Casimir inequalities for the spin-(½, 1, 1, ½) Heisenberg four-leg ladder

Each cell n ∈ ℤ has spins aₙ, bₙ, cₙ and dₙ of lengths ½, 1, 1 and ½ (ħ = 1), and

H = Σₙ [4 (aₙ·aₙ₊₁ + bₙ·bₙ₊₁ + cₙ·cₙ₊₁ + dₙ·dₙ₊₁) + aₙ·bₙ + bₙ·cₙ + cₙ·dₙ].

Bound the ground-state energy per cell, e, in exact rationals by adding angular momenta.

Bounds are rounded outwards (lower ones down, upper ones up). The gap and percentages come from the printed bounds, and the one after “at most” is rounded up.

Averaged over n, let x = ⟨aₙ·aₙ₊₁ + dₙ·dₙ₊₁⟩/2, y = ⟨bₙ·bₙ₊₁ + cₙ·cₙ₊₁⟩/2, z = ⟨aₙ·bₙ + cₙ·dₙ⟩/2 and u = ⟨bₙ·cₙ⟩, so that e = 8x + 8y + 2z + u. A block here is two groups of spins, with one coupling inside each and one between them. The pairs in a group of total length A add up to [A(A + 1) − Σs(s + 1)]/2, and groups of lengths A ≥ B have a scalar product in [−B(A + 1), AB]. A block's lowest level, averaged over its images under the lattice's symmetries, is a linear inequality on the means, and a linear program combines these.

Single bonds give x ≥ −3/4, y ≥ −2, z ≥ −1 and u ≥ −2, so e ≥ −6 − 16 − 2 − 2 = −26.

Blocks of three spins:
- a₂·(a₁ + a₃) ≥ −½×(1 + 1), so x ≥ −1/2 (the last optimum had −3/4).
- a₁·(b₁ + a₂) ≥ −½×(3/2 + 1), so x + z ≥ −5/4 (was −7/4).
- b₂·(b₁ + b₃) ≥ −1×(2 + 1), so y ≥ −3/2 (was −2).
- b₁·(c₁ + b₂) ≥ −1×(2 + 1), so y + u ≥ −3 (was −4).
Then e = 6x + 2(x + z) + 7y + (y + u) ≥ −3 − 5/2 − 21/2 − 3 = −19. An optimal point is x = −1/2, y = −3/2, z = −3/4, u = −3/2.

Blocks of four spins:
- a₂·(a₁ + b₂ + a₃) ≥ −½×(2 + 1), so 2x + z ≥ −3/2 (was −7/4).
- b₂·(b₁ + c₂ + b₃) ≥ −1×(3 + 1), so 2y + u ≥ −4 (was −9/2).
Then e = 4x + 2(2x + z) + 6y + (2y + u) ≥ −2 − 3 − 9 − 4 = −18. An optimal point is x = −1/2, y = −3/2, z = −1/2, u = −1. Such blocks of five or six gain nothing in x, y, z and u alone.

All two-group blocks of up to six among nine consecutive spins (ordered a₁, b₁, c₁, d₁, a₂, …), with 16 unknowns, stay at −18.

From above, take products of blocks in which two groups at full length are coupled to their least total spin. The projection theorem gives the moments, and a bond between blocks has their product. Periods of 1 and 2 cells were searched.
- Single spins, repeated every two cells: point a₁, c₁, b₂, d₂ up and b₁, d₁, a₂, c₂ down. Then x = −1/4, y = −1, z = −1/2 and u = −1, so e ≤ −12.
- Pairs: nothing lower was found.
- Up to four spins: nothing lower was found.

Numerically, weighted clusters of 10 spins certify e ≥ −19.443 (0.3 s for the best cluster tried), and a matrix-product state of bond dimension 32 certifies e ≤ −15.638 (2 s). The gap between the rational bounds −18 and −12 is 6.00, about 38% of |e| ≈ 15.638. By the numerical bounds, the rational lower bound's own error is at most 40% of that gap.

The matrix-product state has x = −0.4164, y = −1.3343, z = −0.3954 and u = −0.8420 (uncertified). Its excess over −18, which includes its own error, is the sum of each inequality's slack times its multiplier:

inequality | slack | multiplier | product
x ≥ −1/2 | 0.0836 | 4 | 0.3344
2x + z ≥ −3/2 | 0.2718 | 2 | 0.5436
y ≥ −3/2 | 0.1657 | 6 | 0.9942
2y + u ≥ −4 | 0.4894 | 1 | 0.4894

These products, from the rounded means, add up to 2.3616.

With coupling J on the z and u bonds, e = 8x + 8y + 2Jz + Ju. Other blocks then matter too:
- b₂·(b₁ + a₂ + b₃) ≥ −1×(5/2 + 1), so 2y + z ≥ −7/2.
- b₂·(b₁ + a₂ + c₂ + b₃) ≥ −1×(7/2 + 1), so 2y + z + u ≥ −9/2.
- b₁·(a₁ + c₁) ≥ −1×(3/2 + 1), so z + u ≥ −5/2.

J | optimal x, y, z, u | e ≥
0 to 4 | −1/2, −3/2, −1/2, −1 | −16 − 2J
4 to 16 | −1/4, −1, −1, −3/2 | −10 − (7/2)J